Is there a gap in a weighted Fredkin chain?

Each site of an infinite chain has the states |u⟩, |d⟩, and H = Σhᵢ, where hᵢ acts on 3 consecutive sites as P₁ + 2P₂ + P₃, with orthogonal projectors on
P₁: 2|udu⟩ − |uud⟩
P₂: 2|dud⟩ − |udd⟩
P₃: the span of |duu⟩, |ddu⟩
Bound Δ, the infimum of the positive spectrum over all finite defects and domain walls between zero-energy states.

All bounds are rounded outwards (lower ones down, upper ones up). The percentage width comes from the printed bounds, as does the percentage after “at least”, which is rounded down.

The moves conserve the count N(d). Up to period 3, the repeating patterns on which no term acts are u and d.

Upper bounds. H maps a finite defect in such patterns only to other shapes and positions of it, and any positive level among these is at least Δ (z is the Bloch phase per step, tried at ±1). A search of hundreds of defects for low levels gave these examples:
- …ddd uuu… cannot move. On it H = 2.
- …ddd u ddd… only hops, in steps of 1. On it 5H = 15 − 4z − 4z⁻¹. At z = 1 this is 7/5.
- …uuu d uuu… only hops, in steps of 1. On it 5H = 10 − 2z − 2z⁻¹. At z = 1 this is 6/5.
- …uuu dudddddu ddd… reaches more than 1000 shapes. Keeping 3, 10, 40, 200, 1000 of them, always adding the narrowest neighbour (widths up to 8, 8, 8, 9, 11), and minimizing ⟨H²⟩/⟨H⟩, which ignores zero modes, gives Δ ≤ 3.13, 0.146, 0.052759, 0.0526997, 0.0526990.

On 4 sites, h₁+h₂ splits the strings on which it acts into connected classes:
uuud uudu uduu: [[1,−2,0], [−2,5,−2], [0,−2,9]]/5, characteristic polynomial (x − 1)(25x² − 50x + 1), eigenvalues (5 − 2√6)/5, 1, (5 + 2√6)/5
uudd udud: [[3,−6], [−6,12]]/5, eigenvalues 0, 3
uddu duud dudu: [[7,0,−4], [0,6,−2], [−4,−2,12]]/5, characteristic polynomial 25x³ − 125x² + 178x − 76, eigenvalues 0.834, 1.25, 2.92
uddd dudd ddud: [[2,−4,0], [−4,10,−4], [0,−4,13]]/5, characteristic polynomial 25x³ − 125x² + 144x − 4, eigenvalues 0.0285, 1.74, 3.23
duuu (and 1 more with this spectrum): 1
dduu: 2

On 5 sites, h₁+h₂+h₃ has these lowest classes:
uuuud uuudu uuduu uduuu: [[1,−2,0,0], [−2,5,−2,0], [0,−2,10,−2], [0,0,−2,9]]/5, characteristic polynomial (x − 1)(25x³ − 100x² + 97x − 2), eigenvalues 0.0211, 1, 1.59, 2.39
uuudd uudud uuddu uduud ududu: [[3,−6,0,0,0], [−6,13,0,−2,0], [0,0,8,0,−6], [0,−2,0,10,−2], [0,0,−6,−2,16]]/5, characteristic polynomial 625x⁵ − 6250x⁴ + 21775x³ − 30650x² + 14536x − 312, eigenvalues 0.0225, 0.922, 1.89, 3.25, …
uuddd ududd uddud duudd dudud: [[3,−6,0,0,0], [−6,14,−4,0,0], [0,−4,15,0,−4], [0,0,0,8,−6], [0,0,−4,−6,20]]/5, characteristic polynomial 625x⁵ − 7500x⁴ + 31225x³ − 52350x² + 29284x − 888, eigenvalues 0.0321, 1.05, 2.33, 3.72, …
udduu duuud duudu duduu: [[12,0,0,−4], [0,6,−2,0], [0,−2,10,−2], [−4,0,−2,17]]/5, characteristic polynomial 125x⁴ − 1125x³ + 3520x² − 4560x + 2048, eigenvalues 1.02, 1.85, 2.22, 3.91
udddd duddd ddudd dddud: [[2,−4,0,0], [−4,10,−4,0], [0,−4,15,−4], [0,0,−4,13]]/5, characteristic polynomial 25x⁴ − 200x³ + 503x² − 404x + 12, eigenvalues 0.0309, 1.63, 2.46, 3.88
duuuu (and 1 more with this spectrum): 1

Lower bounds. Let εₘ be the least nonzero level of m consecutive terms with open ends. Terms more than 2 apart commute, so their products are ≥ 0, and ‖h‖ ≤ 2. Squaring the block and adding its translates, as Knabe did, then gives Δ ≥ (mεₘ − 2² × 2)/(m − 2), which no length below makes positive. More flexibly, a semidefinite program makes Σᵢⱼhᵢhⱼ/(m − |i − j|) − γΣhᵢ/m + Y⊗1 − 1⊗Y ≥ 0 on the block, where Y acts on the excited states of m − 1 terms, within each class of strings that they connect. Over all translates Y cancels and only distant products are missing, so H² ≥ γH and Δ ≥ γ.
m | largest matrix | εₘ ≥ | in the class of | unknowns in Y | γ | seconds
3 | 5 | 0.0210 | uuuud | 22 | fails (≈ −0.11) | 0.03
4 | 9 | 0.0211 | uuuuud | 74 | 0.0501 | 0.09
5 | 14 | 0.0211 | uuuuuud | 230 | 0.05172 | 0.1
6 | 28 | 0.0211 | uuuuuuud | 762 | 0.052602 | 0.4
7 | 48 | 0.0211 | uuuuuuuud | 2576 | 0.0526898 | 4
8 | 90 | 0.0211 | uuuuuuuuud | – | not run | 0.09
9 | 165 | 0.0211 | uuuuuuuuuud | – | not run | 0.2

What mattered at m = 6. Each version of that inequality is limited by a worst block state (uncertified), whose products at distance 0, 1, … add up to about the best γ, in units of its energy. With Y = 0 it has 7, 39, 51, 3, <1, ≈0% of its energy on successive terms, whereas Y forces equal shares.
version | % of its energy in the leading parts of h | products by distance | γ
Y = 0 | P₂: 60, P₃: 37, P₁: 3 | 1.600, −1.513, −0.456, 0.024, 0.001, 0.0001 | none
no products beyond distance 2 | P₃: 41, P₂: 33, P₁: 26 | 1.325, −1.295, −0.110 | none
full | P₃: 45, P₂: 31, P₁: 24 | 1.3113, −1.2784, −0.0968, 0.1145, 0.0015, 0.0006 | 0.052602

So 0.0526898 ≤ Δ ≤ 0.0526990, a width of 0.017% of the upper bound. The level ε₉ ≤ 0.0212, with ≈0, ≈0, ≈0, ≈0, ≈0, <1, 2, 54, 44% of its energy on successive terms, lies at least 59% below Δ: the ends put it inside the bulk gap.